SU(2) electrons at fillings 1/3, 4/5 and 11/10 of the lowest Landau level, in a square quantum well

Electrons with two degenerate flavours on the infinite plane are confined to the lowest Landau level, with ν particles per flux quantum. Lengths are in magnetic lengths ℓ, and energies in e²/ℓ. The heights z and z′ are averaged over the lowest subband of a well of width 1.5, with density ∝ sin²(πz/1.5). The pair potential is v(r) = ⟨1/√(r² + (z − z′)²)⟩, with transform v̂(k) = (2π/k)⟨exp(−k|z − z′|)⟩. We bound ε, the least interaction energy per particle less the uniform mean field, over all flavour states, in this projected model.

Bounds are rounded outwards: lower ones and their terms down, and upper ones (the trial states' energies) up. Gaps and percentages come from the printed numbers.

The guiding centres Rⱼ have a structure factor s = ⟨|Σⱼ exp(ik·Rⱼ)|²⟩/N ≥ 0, averaged over angles and without the mean density's peak. Write x = k² and [f] = ∫s f exp(−x/2) dx. A particle has on average aₘ = 2ν − 2(−1)ᵐ + [Lₘ] ≥ 0 partners of relative angular momentum m, with Laguerre's Lₘ(x). Swapping a pair's flavours gives −(−1)ᵐ, so the SU(2) generators' structure factor, also nonnegative, has moments [Lₘ]′ = 3 − (3/2)aₘ for even m and −3 + (1/2)aₘ for odd m. Pairs of holes can't be negative in number either, so aₘ ≥ 12 − 12/ν for odd m and 4 − 4/ν for even m. With U = v̂/(4π), ε = ε₀ + [U]/2, where ε₀ = −½∫U exp(−x/2) dx = −0.50678, rounded down. Since s ≥ 0, any W ≤ U has [W] ≤ [U], and any Y ≥ 0 has [Y] ≥ 0. A certificate is a W whose moment the constraints bound from below. Interval arithmetic proves each inequality for all x > 0.

ν = 1/3.
W = 0.266L₀ + 0.043L₁ = 0.309 − 0.043x ≤ U

x | 0.5 | 1 | 2 | 3 | 4 | 7 | 10 | 15
U | 0.5749 | 0.3756 | 0.2389 | 0.1807 | 0.1471 | 0.0968 | 0.0731 | 0.0525
W | 0.2875 | 0.2660 | 0.2230 | 0.1800 | 0.1370 | 0.0080 | −0.1210 | −0.3360

So [W] = 0.446 − 0.618ν + 0.266a₀ + 0.043a₁, and ε ≥ −0.50678 + 0.12000 = −0.38678.

ν = 4/5.
W = 0.12135L₀ − 0.0002L₁ − 0.00225L₂ + 0.00005L₃ = 0.11895 + 0.00455x − 0.0021x²/2 − 0.00005x³/6 ≤ U
Y = 0.0013L₀ − 0.0004L₁ + 0.0015L₂ − 0.0001L₃ = 0.0023 − 0.0023x + 0.0012x²/2 + 0.0001x³/6 ≥ 0

x | 0.5 | 1 | 1.8 | 4 | 6.9 | 10 | 15
U | 0.5749 | 0.3756 | 0.2564 | 0.1471 | 0.0979 | 0.0731 | 0.0525
W | 0.1210 | 0.1224 | 0.1237 | 0.1198 | 0.0976 | 0.0511 | −0.0772
Y | 0.0013 | 0.0006 | 0.0002 | 0.0038 | 0.0205 | 0.0560 | 0.1591

So [W] − [Y]′ = 0.2286 − 0.2379ν + 0.1233a₀ + 0.0001a₃, and ε ≥ −0.50678 + 0.01914 = −0.48764.

ν = 11/10.
W = 0.1061L₀ − 0.00015L₁ − 0.0012L₂ = 0.10475 + 0.00255x − 0.0012x²/2 ≤ U
Y = 0.0006L₀ − 0.0003L₁ + 0.0008L₂ = 0.0011 − 0.0013x + 0.0008x²/2 ≥ 0

x | 0.5 | 1 | 1.6 | 4 | 8.5 | 15
U | 0.5749 | 0.3756 | 0.2773 | 0.1471 | 0.0832 | 0.0525
W | 0.1059 | 0.1067 | 0.1073 | 0.1054 | 0.0831 | 0.0080
Y | 0.0006 | 0.0002 | 0.00004 | 0.0023 | 0.0190 | 0.0716

So [W] − [Y]′ ≥ 0.01345 + 0.107(a₀ − 4/11), and ε ≥ −0.50678 + 0.00672 = −0.50006.

Upper bounds come from Hartree–Fock states with full flavours and one partly filled. Uniform occupation f of a flavour gives its particles fε₀.

State | ν = 1/3 | ν = 4/5 | ν = 11/10
uniform occupation | −0.1689 | −0.4054 | −0.4653
stripes | −0.3168 (period 4.4) | −0.4444 (period 5.1) | −0.4779 (period 6.8)
triangular Wigner crystal | −0.3430 | −0.4534 (of holes) | −0.4809
triangular crystal of 2-particle bubbles | −0.3099 | −0.4352 (of holes) | −0.4706

Optimized lower bounds follow, first from the pair constraints up to a given m, and last with one group of them left out.

Constraints | ν = 1/3 | ν = 4/5 | ν = 11/10 | Time
s ≥ 0 alone | −0.5068 | −0.5068 | −0.5068 | –
m ≤ 1 | −0.3863 | −0.4922 | −0.5035 | 0.04 s
m ≤ 3 | −0.3770 | −0.4872 | −0.5000 | 0.06 s
m ≤ 5 | −0.3770 | −0.4866 | −0.4999 | 0.06 s
m ≤ 7 | −0.3770 | −0.4860 | −0.4997 | 0.1 s
m ≤ 11 | −0.3768 | −0.4859 | −0.4995 | 0.2 s
m ≤ 15 | −0.3767 | −0.4858 | −0.4995 | 0.2 s
m ≤ 19 | −0.3767 | −0.4858 | −0.4995 | 0.3 s
m ≤ 19 without aₘ ≥ 0 | −0.5068 | −0.5068 | −0.4995 | –
m ≤ 19 without the flavour channel | −0.3767 | −0.4876 | −0.4999 | –
m ≤ 19 without hole pairs | – | – | −0.5068 | –

With gaps relative to the best trial energy:
At ν = 1/3, −0.3767 ≤ ε ≤ −0.3430 (9.8%); at maximal polarization, the pair constraints of the one partly filled flavour give ε ≥ −0.3758.
At ν = 4/5, −0.4858 ≤ ε ≤ −0.4534 (7.1%); at maximal polarization, the pair constraints of the one partly filled flavour give ε ≥ −0.4571.
At ν = 11/10, −0.4995 ≤ ε ≤ −0.4809 (3.9%); at maximal polarization, the pair constraints of the one partly filled flavour give ε ≥ −0.4815.

The first amplitudes at the relaxations' optima are uncertified, and 0 means under 0.0005.

m | 0 | 1 | 2 | 3 | 4 | 5 | 6 | 7
pseudopotential Vₘ | 0.758 | 0.432 | 0.329 | 0.275 | 0.241 | 0.217 | 0.199 | 0.185
ν = 1/3: aₘ with pair constraints | 0 | 0 | 0 | 0 | 0.49 | 5.36 | 0.12 | 0
in the best trial state | 0 | 0.28 | 0 | 1.40 | 0 | 2.08 | 0 | 1.52
ν = 4/5: aₘ with pair constraints | 0 | 1.45 | 3.24 | 2.08 | 0 | 0.22 | 0 | 6.85
in the best trial state | 0 | 3.00 | 0 | 3.04 | 0 | 3.18 | 0 | 3.35
ν = 11/10: aₘ with pair constraints | 0.36 | 3.08 | 2.98 | 1.48 | 0.87 | 3.61 | 1.01 | 5.59